Proving Temple's hypothesis for ¹Σ⁺, ³Σ⁺ and ³Π in BLi⁶⁺ at R = 2.5 bohr

Two electrons move in the continuum around fixed nuclei: B and Li are a distance R apart, where R = 2.5. In atomic units Ĥ = h₁ + h₂ + 1/r₁₂, with h = −∇²/2 − 5/r_B − 3/r_Li. Energies omit the nuclear repulsion, 15/2.5 = 6. The point group is C∞v, of whose rotations about the z axis only multiples of 45° are used to sort the states. In each of the sectors ¹Σ⁺ (totally symmetric), ³Σ⁺ and ³Π (transforming like x), the levels are E₀ ≤ E₁ ≤ …, with each multiplet counted once. How much repulsion must a bound on E₁ keep for Temple's inequality to bound E₀?

Bounds are rounded outwards (lower ones and ρ down, upper ones up). Gaps and widths come from the printed numbers, and the gaps are rounded up.

For a normalized ψ of K symmetrized correlated Gaussians, λ = ⟨Ĥ⟩ is an upper bound and r = (Ĥ − λ)ψ is the residual. If λ < ρ ≤ E₁, then (Ĥ − E₀)(Ĥ − ρ) ≥ 0, which gives Temple's E₀ ≥ λ − ‖r‖²/(ρ − λ). Even with half its kinetic energy, h is certified to stay above −30. So with T the electrons' kinetic energy and any s > 0, Ĥ + c ≥ (T + s)/2 for c = 60 + s/2. Dividing the product by Ĥ + c discounts the residual's short wavelengths, and gives the weighted bound E₀ ≥ λ − μ(ρ + c)/(ρ − λ) for a certified μ ≥ 2⟨r|(T + s)⁻¹|r⟩. Both norms are rounded up far enough to cover the rounding of λ.

The states of h below −2.02 are counted by the eigenvalues above 1 of its Birman–Schwinger kernel. Expanding that in 1300 Sturmians, with a bound on the rest, shows that eigenvalue number 19 is at most 0.958, so there are only 18: 8×σ + 4×π + δ. Gaussian orbitals |i⟩ approximate those, and 3×σ + π more, marked °, allow for correlation. Bounds on their residuals prove h ≥ Σ eᵢ|i⟩⟨i| − 2.02(1 − P), where P projects on all 23. These are the main ones used below, with their radius about the centre of charge, their mean inverse distance from each kind of centre (which shows where they sit) and their e:

orbital | √⟨r²⟩ | ⟨1/r_B⟩ | ⟨1/r_Li⟩ | e
1σ | 0.996 | 5.00 | 0.40 | −13.704
2σ | 1.62 | 0.41 | 2.96 | −6.526
3σ | 1.03 | 1.18 | 0.64 | −4.668
1π | 1.37 | 1.25 | 0.41 | −4.306
4σ | 1.8 | 1.28 | 0.33 | −4.091
2π | 1.8 | 0.52 | 0.77 | −3.070
5σ | 1.6 | 0.77 | 0.89 | −2.880
6σ | 2.5 | 0.40 | 0.71 | −2.674
3π | 2.7 | 0.59 | 0.31 | −2.249
4π | 2.2 | 0.55 | 0.60 | −2.241
9σ° | 1.6 | 2.03 | 2.01 | −0.734
5π° | 1.5 | 2.32 | 0.38 | −0.598
11σ° | 1.6 | 3.83 | 1.43 | 0.475

Without repulsion a configuration has its bare energy, the sum of its e. A state with an electron outside P is only known to lie above −13.704 − 2.02 = −15.724, a ceiling on every bound from these orbitals. Bazley's projection restores part of the repulsion: by Cauchy–Schwarz, 1/r₁₂ is at least the operator that is (Q r₁₂ Q)⁻¹ on a set Q of configurations and 0 elsewhere, so that replacement lowers every level. A bound is set either by an eigenvalue of the matrix inside Q or by something left outside. Q starts from the lowest two configurations. Each later step adds the lowest one outside if that holds the bound down, and otherwise the one that gains most at that step. The first few give a certificate: with their bare energies D on a diagonal and a rounded matrix M ≥ Q r₁₂ Q, completing squares in D + M⁻¹ − x leaves as many negative ones as there are eigenvalues below x. That is done with the exact M⁻¹ and shown rounded, without terms under 0.0005, and rounding M and x can leave it a little below the table's row for the same configurations. The conclusions use each table's last row, and not these short certificates. Each table also shows how far below λ the two bounds on E₀ fall with that ρ, rounded up.

¹Σ⁺ has 11·12/2 (σ⊗σ) + 5·6/2 (π⊗π) + 1·2/2 (δ⊗δ) = 82 configurations. With K = 128 (16 s), λ = −24.4333364, ‖r‖² = 3.04, s = 20, c = 70 and μ = 9.53×10⁻⁷.

added to Q | its bare energy | ρ set by | ρ | ρ − λ | Temple gap | weighted gap
nothing |  | 1σ 2σ | −20.230 | 4.2033364 | 0.724 | 0.0000113
(1σ)² | −13.704 − 13.704 = −27.408 | 1σ 2σ | −20.230 | 4.2033364 | 0.724 | 0.0000113
1σ 2σ | −13.704 − 6.526 = −20.230 | Q's matrix | −19.831 | 4.6023364 | 0.661 | 0.0000104
1σ 3σ | −13.704 − 4.668 = −18.372 | Q's matrix | −19.828 | 4.6053364 | 0.661 | 0.0000104
1σ 6σ | −13.704 − 2.674 = −16.378 | Q's matrix | −19.827 | 4.6063364 | 0.660 | 0.0000104
1σ 5σ | −13.704 − 2.880 = −16.584 | Q's matrix | −19.825 | 4.6083364 | 0.660 | 0.0000104
2σ 3σ | −6.526 − 4.668 = −11.194 | Q's matrix | −19.825 | 4.6083364 | 0.660 | 0.0000104
all 82 |  | Q's matrix | −19.823 | 4.6103364 | 0.660 | 0.0000104

Dropping the repulsion already gives ρ > λ. For the first three, with x = −19.829:

rows of M | rows of M⁻¹, to four decimals | diagonal of D + M⁻¹ − x
0.439  −0.007  −0.082 | 2.3084  0.0180  0.1619 | −5.2706
−0.007  2.505  −0.178 | 0.0180  0.4036  0.0617 | 0.0026
−0.082  −0.178  1.189 | 0.1619  0.0617  0.8614 | 2.3184

The quadratic form is about −5.271(v₁ − 0.003v₂ − 0.031v₃)² + 2.323(v₃ + 0.027v₂)² + 0.0010v₂². Outside Q nothing is below 1σ 4σ at −17.795, so E₁ ≥ −19.829, against the table's −19.828.

³Σ⁺ has 11·10/2 (σ⊗σ) + 5·4/2 (π⊗π) = 65 configurations. With K = 128 (14 s), λ = −19.814016, ‖r‖² = 2.58, s = 20, c = 70 and μ = 5.48×10⁻⁶.

added to Q | its bare energy | ρ set by | ρ | ρ − λ | Temple gap | weighted gap
nothing |  | 1σ 3σ | −18.372 | 1.442016 | 1.79 | 0.000197
1σ 2σ | −13.704 − 6.526 = −20.230 | 1σ 3σ | −18.372 | 1.442016 | 1.79 | 0.000197
1σ 3σ | −13.704 − 4.668 = −18.372 | 1σ 4σ | −17.795 | 2.019016 | 1.28 | 0.000142
1σ 4σ | −13.704 − 4.091 = −17.795 | Q's matrix | −17.547 | 2.267016 | 1.14 | 0.000127
1σ 5σ | −13.704 − 2.880 = −16.584 | Q's matrix | −17.516 | 2.298016 | 1.13 | 0.000126
1σ 9σ° | −13.704 − 0.734 = −14.438 | Q's matrix | −17.507 | 2.307016 | 1.12 | 0.000125
1σ 11σ° | −13.704 + 0.475 = −13.229 | Q's matrix | −17.497 | 2.317016 | 1.12 | 0.000125
all 65 |  | Q's matrix | −17.460 | 2.354016 | 1.10 | 0.000123

Dropping the repulsion already gives ρ > λ. For the first three, with x = −17.548:

rows of M | rows of M⁻¹, to four decimals | diagonal of D + M⁻¹ − x
2.505  −0.176  −0.008 | 0.4033  0.0584  0.0069 | −2.2787
−0.176  1.224  −0.080 | 0.0584  0.8292  0.0581 | 0.0052
−0.008  −0.080  1.149 | 0.0069  0.0581  0.8744 | 0.6274

The quadratic form is about −2.279(v₁ − 0.026v₂ − 0.003v₃)² + 0.627(v₃ + 0.093v₂)² + 0.0013v₂². Outside Q nothing is below 1σ 5σ at −16.584, so E₁ ≥ −17.548, against the table's −17.547.

³Π has 11·5 (σ⊗π) + 5·1 (π⊗δ) = 60 configurations. With K = 256 (62 s), λ = −16.96501, ‖r‖² = 3.48, s = 20, c = 70 and μ = 1.54×10⁻⁵. This ψ also reaches ³Φ, which Bazley's bound puts above −15.724.

added to Q | its bare energy | ρ set by | ρ | ρ − λ | Temple gap | weighted gap
nothing |  | 1σ 2π | −16.774 | 0.19101 | 18.3 | 0.00430
1σ 1π | −13.704 − 4.306 = −18.010 | 1σ 2π | −16.774 | 0.19101 | 18.3 | 0.00430
1σ 2π | −13.704 − 3.070 = −16.774 | Q's matrix | −16.324 | 0.64101 | 5.43 | 0.00129
1σ 4π | −13.704 − 2.241 = −15.945 | Q's matrix | −16.312 | 0.65301 | 5.33 | 0.00127
1σ 5π° | −13.704 − 0.598 = −14.302 | Q's matrix | −16.300 | 0.66501 | 5.24 | 0.00125
4σ 2π | −4.091 − 3.070 = −7.161 | Q's matrix | −16.299 | 0.66601 | 5.23 | 0.00125
4σ 5π° | −4.091 − 0.598 = −4.689 | Q's matrix | −16.299 | 0.66601 | 5.23 | 0.00125
all 60 |  | Q's matrix | −16.294 | 0.67101 | 5.19 | 0.00124

Dropping the repulsion already gives ρ > λ. For the first three, with x = −16.313:

rows of M | rows of M⁻¹, to four decimals | diagonal of D + M⁻¹ − x
1.082  −0.225  −0.112 | 0.9533  0.1066  0.0668 | −0.7437
−0.225  2.327  −0.502 | 0.1066  0.4620  0.1017 | 0.0010
−0.112  −0.502  2.398 | 0.0668  0.1017  0.4414 | 0.8094

The quadratic form is about 0.809(v₃ + 0.083v₁ + 0.126v₂)² − 0.749(v₁ − 0.131v₂)² + 0.0011v₂². Outside Q nothing is below 1σ 3π at −15.953, so E₁ ≥ −16.313, against the table's −16.312.

Below, E₀ is enclosed by λ and the smallest gap. Separate Ritz calculations bound E₁ from above. The width of E₀'s enclosure is given relative to the ionization energy (the ion's ground energy, from a separate trial function, less this level's upper bound: −13.701 + 24.433 = 10.732 for ¹Σ⁺, −13.701 + 19.814 = 6.113 for ³Σ⁺, −13.701 + 16.965 = 3.264 for ³Π).

sector | leading configurations of E₀ → E₁ (uncertified) | E₀ | width | E₁ | E₁ − E₀
¹Σ⁺ | (1σ)² (99%) → 1σ 2σ (over 99%) | [−24.4333468, −24.4333364] | 0.000097% | [−19.823, −19.813] | [4.610, 4.621]
³Σ⁺ | 1σ 2σ (over 99%) → 1σ 3σ (95%) | [−19.814139, −19.814016] | 0.0020% | [−17.46, −17.435] | [2.354, 2.380]
³Π | 1σ 1π (94%) → 1σ 2π (93%) | [−16.96625, −16.96501] | 0.038% | [−16.294, −16.264] | [0.671, 0.703]

The second Ritz value of ψ's Gaussians, −19.379 in ¹Σ⁺ and −17.397 in ³Σ⁺, is above E₁ and would be a false ρ. The lowest triplet is ³Σ⁺, as the same methods give ³Π ≥ −16.96625 and at least −15.724 in every other sector.